Closed-form bounds for heptacene in the Hubbard model

The molecule is C₃₀H₁₈, with the SMILES c1ccc2cc3cc4cc5cc6cc7ccccc7cc6cc5cc4cc3cc2c1. Its 30 carbons, numbered in that order, have one π orbital each, and the 36 bonds are 1–2–…–30, 1–30, 4–29, 6–27, 8–25, 10–23, 12–21 and 14–19. The Hamiltonian is H = −t Σ hᵢⱼ + U Σ nᵢ↑nᵢ↓, where hᵢⱼ = Σσ (c†ᵢσ cⱼσ + h.c.) hops along a bond. Here t = 1 and U = 6, so energies are in units of t.

We bracket E₀, the lowest energy of this finite lattice model with 30 π electrons, from the bond graph and its spectrum. Working figures are rounded, while bounds come from interval arithmetic.

Bounds are rounded outwards (lower ones down, upper ones up), and working figures to the nearest. Gaps and percentages come from the printed bounds, and a percentage after “at least” is rounded down.

The graph is bipartite, with the 15 atoms 1, 3, 5, 7, 9, 11, 13, 15, 17, 19, 21, 23, 25, 27 and 29 on one sublattice and 15 on the other, so by Lieb's theorem the ground state has spin 0. Its adjacency matrix A has no zero eigenvalues, and the eigenvalues are ±x, where y = x² solves y¹⁵ − 36y¹⁴ + 576y¹³ − … − 64 = 0. So x = 2.52429, 2.41421, 2.23648, 2, 1.71846, 1.52429, 1.41421 (twice), 1.23648, 1.13422, 1 (twice), 0.71846, 0.41421 and 0.13422. Dropping the repulsion gives E₀ ≥ −2Σx ≥ −41.768.

At half filling the repulsion equals 3Σ(nᵢ − 1)². Shared equally among each atom's bonds, it leaves 36 dimers, whose lowest states are singlets at w/2 − √(w²/4 + 4), with w the mean of 6/degree over the two ends.

degrees | bonds | w | energy ≥
2 and 2 | 6 | 3 | −1.0000
2 and 3 | 24 | 5/2 | −1.1085
3 and 3 | 6 | 2 | −1.2361

These add up to −40.0206. Give each atom all of its repulsion and half of each hop. Its d neighbours act as one orbital with hopping √d/2, so that star's lowest energy is 1.5 − √(2.25 + d). With 18 of degree 2 and 12 of degree 3, E₀ ≥ −18×0.5616 − 12×0.7913 = −19.6044.

Langer and Mattis's bound splits H − 45 by spin, into two copies of Tσ + 1.5Σsᵢ(nᵢσ − ½), where Tσ is one spin's hopping and sᵢ = 2nᵢ,−σ − 1 = ±1 is conserved. With s the diagonal matrix of those signs, each is at least −½tr√(A² + 2.25 − 1.5(As + sA)). Changing sign on one sublattice reverses only the last term, so by concavity it can be dropped:
E₀ ≥ 45 − tr√(A² + 2.25) ≈ 45 − 2(2.9363 + 2.8423 + 2.6929 + 2.5000 + 2.2810 + 2.1386 + 2×2.0616 + 1.9439 + 1.8805 + 2×1.8028 + 1.6632 + 1.5561 + 1.5060) = −18.3392, and the certified bound is E₀ ≥ −18.340.

For upper bounds, let the two spins fill the negative levels of −A with opposite staggered potentials ±Δ. At Δ = 2.6, with ω = √(x² + Δ²), each eigenvalue ±x contributes −x²/ω to the hopping energy and Δ/ω to the total staggered moment.

x | eigenvalues | ω | x²/ω | Δ/ω
2.52429 | 2 | 3.62382 | 1.75838 | 0.71747
2.41421 | 2 | 3.54801 | 1.64273 | 0.73281
2.23648 | 2 | 3.42955 | 1.45845 | 0.75812
2.00000 | 2 | 3.28024 | 1.21942 | 0.79262
1.71846 | 2 | 3.11659 | 0.94754 | 0.83425
1.52429 | 2 | 3.01388 | 0.77092 | 0.86268
1.41421 | 4 | 2.95973 | 0.67573 | 0.87846
1.23648 | 2 | 2.87904 | 0.53104 | 0.90308
1.13422 | 2 | 2.83663 | 0.45352 | 0.91658
1.00000 | 4 | 2.78568 | 0.35898 | 0.93334
0.71846 | 2 | 2.69744 | 0.19136 | 0.96388
0.41421 | 2 | 2.63279 | 0.06517 | 0.98755
0.13422 | 2 | 2.60346 | 0.00692 | 0.99867

The hopping energy is −22.22974, and the moment per atom is m = 0.872754. Each atom's double occupancy is (1 − mᵢ²)/4, and uneven moments only lower the total, so this spin-density wave's repulsion is at most 45(1 − m²) ≈ 10.72352, and E₀ ≤ −11.506. A self-consistent unrestricted determinant reaches −11.531, with |n↑ − n↓| = 0.89 (1, 2, 3, 5, 7, 9, 11, 13, 15, 16, 17, 18, 20, 22, 24, 26, 28, 30) and 0.84 (4, 6, 8, 10, 12, 14, 19, 21, 23, 25, 27, 29) on the atoms in brackets.

A product of singlets puts the six-electron ground state on the hexagons {1, 2, 3, 4, 29, 30}, {6, 7, 8, 25, 26, 27}, {10, 11, 12, 21, 22, 23} and {14, 15, 16, 17, 18, 19} (at most −2.6485 each), and leaves one electron on each of atoms 5, 9, 13, 20, 24 and 28. The other 12 bonds average to zero, so E₀ ≤ −10.593.

With the unrestricted determinant, −18.340 ≤ E₀ ≤ −11.531, a gap of 59% of that state's binding energy from separate atoms. A matrix-product state of bond dimension 200 reaches −14.398, so at least 42% of that gap is on the upper side. Redoing the closed-form constructions at other U, with Δ retuned (to 0, the free determinant, for U ≤ 1), gives:

U | E₀ ≥ | ≤ spin-density wave | ≤ product of singlets | gap to the best of these
0.5 | −38.301 | −38.017 | −29.100 | 0.75%
1 | −35.293 | −34.267 | −26.404 | 3.0%
2 | −30.276 | −26.850 | −21.637 | 13%
4 | −23.087 | −16.466 | −14.674 | 40%
8 | −15.060 | −8.784 | −8.192 | 71%
16 | −8.510 | −4.472 | −4.241 | 90%